Rydberg blockade on a 14-site patch of the square lattice, at detuning Δ = 3

14 atoms sit on a square grid of spacing 1 (dots are empty):
  .  .  1  2  .  .
  .  3  4  5  6  .
  7  8  9 10 11 12
  .  . 13 14  .  .
A radius of 1.6 blockades 34 pairs. No such pair may be doubly excited. In units of half the Rabi frequency, H = −Σ σˣᵢ − Δk on the allowed configurations, where k counts excited atoms and Δ = 3. Bound the lowest energy E₀.

Bounds, including those on Hψ/ψ, ⟨k⟩ and the cliques' levels, are rounded outwards (lower ones down, upper ones up). Widths come from the printed bounds.

Keeping the blockade only inside the cliques {1,2,4,5}, {3,7,8}, {6,11,12}, {9,10,13,14} enlarges the space, which can only lower the energy. Each clique is then a superatom whose drive grows as √size, with lowest level −(3 + √(9 + 4×4))/2 = −4 and −(3 + √(9 + 4×3))/2 > −3.792, so E₀ ≥ −2×4 − 2×3.792 = −15.584.

Off-diagonal elements are ≤ 0, so E₀ ≥ min Hψ/ψ for any ψ > 0 (Barta). The N(k) configurations with k excitations leave at most F(k) atoms free to be excited. Take ψ = 1ᵏ. Then Hψ/ψ (last column) is lowest for an excited set that leaves the most free:
k | N | such a set | its free atoms | F | −k − 3k − F ≥
0 | 1 | {} | {1…14} | 14 | −14
1 | 14 | {7} | {1,2,4,5,6,9…14} | 11 | −15
2 | 57 | {7,12} | {1,2,4,5,9,10,13,14} | 8 | −16
3 | 80 | {1,7,12} | {9,10,13,14} | 4 | −16
4 | 34 | {1,6,7,9} | {} | 0 | −16
So this ψ gives E₀ ≥ −16.00. From above, ψ = 1.7ᵏ weights the rows by N×2.89ᵏ ≈ 1, 40.5, 476, 1931, 2372. The unrounded weights give ⟨k⟩ ≥ 3.375, so E₀ ≤ −(3 + 2/1.7)⟨k⟩ ≤ −14.09.

Now let ψ be any function of k. Barta gives E₀ ≥ −15.98 if every ratio r(k) = ψ(k+1)/ψ(k) has F(k)r(k) ≤ 15.98 − 3k − k/r(k−1). Rounding each down:
  r(0) = 15.98/14 → 1.141
  r(1) = (15.98 − 3 − 1/1.141)/11 → 1.1
  r(2) = (15.98 − 6 − 2/1.1)/8 → 1.02
  r(3) = (15.98 − 9 − 3/1.02)/4 → 1.009
and finally 15.98 − 12 − 4/1.009 ≈ 0.016 ≥ 0. This is a tridiagonal eigenproblem with squared off-diagonals (k+1)F(k) = 14, 22, 24, 16. Rayleigh's upper bound replaces F(k) by its mean (k+1)N(k+1)/N(k), giving 14, 2²×57/14 ≈ 16.3, 3²×80/57 ≈ 12.6, 4²×34/80 ≈ 6.80.

Or each excited atom brings its own factor:
atoms | neighbours | factor | true occupation ≈
7, 12 | 7: {3,8} | 1.41 | 0.73
1, 2, 13, 14 | 1: {2,3,4,5} | 1.1 | 0.31
3, 6, 8, 11 | 3: {1,4,7,8,9} | 1.15 | 0.07
4, 5, 9, 10 | 4: {1,2,3,5,8,9,10} | 0.93 | 0.10
Of the 186 configurations, none is worse than the first of these three:
  {1,6,7,9} excited, none free: −12 − 1/1.1 − 1/1.15 − 1/1.41 − 1/0.93 ≥ −15.564
  {2,3,11,13} excited, none free: −12 − 2/1.1 − 2/1.15 ≥ −15.558
  none excited, all free: −4×1.1 − 4×1.15 − 4×0.93 − 2×1.41 ≥ −15.540
So E₀ ≥ −15.564, against −16.00 with one factor.

Barta's and Rayleigh's bounds, each optimized separately, with parameters counted after symmetry and widths relative to the 2.6268 that driving provably gains below −12:
  ψ(k), from the two tridiagonal eigenvalues (4 parameters): [−15.9720, −14.1295], 70%
  a factor per excited atom (4 parameters): [−15.5579, −14.5403], 39%
  × a function of k (7 parameters): [−15.4458, −14.5436], 34%
  × a factor per free atom (10 parameters): [−14.8266, −14.6206], 7.8%
  × pair factors at distance 2 in the blockade graph (18 parameters): [−14.7402, −14.6232], 4.5%
  eigenvector (all 186 configurations): [−14.6269, −14.6268]

Eigenvectors also give E₀ ≥ −13.7915 at Δ = 2.75 and −15.4786 at 3.25. By concavity in Δ, the ground state's ⟨k⟩ lies between 4(14.6268 − 13.7915) = 3.3412 and 4(15.4786 − 14.6268) = 3.4072. So a measurement finds one of the 34 maximum independent sets with probability ≥ ⟨k⟩ − 3 ≥ 0.3412 (numerically 0.51).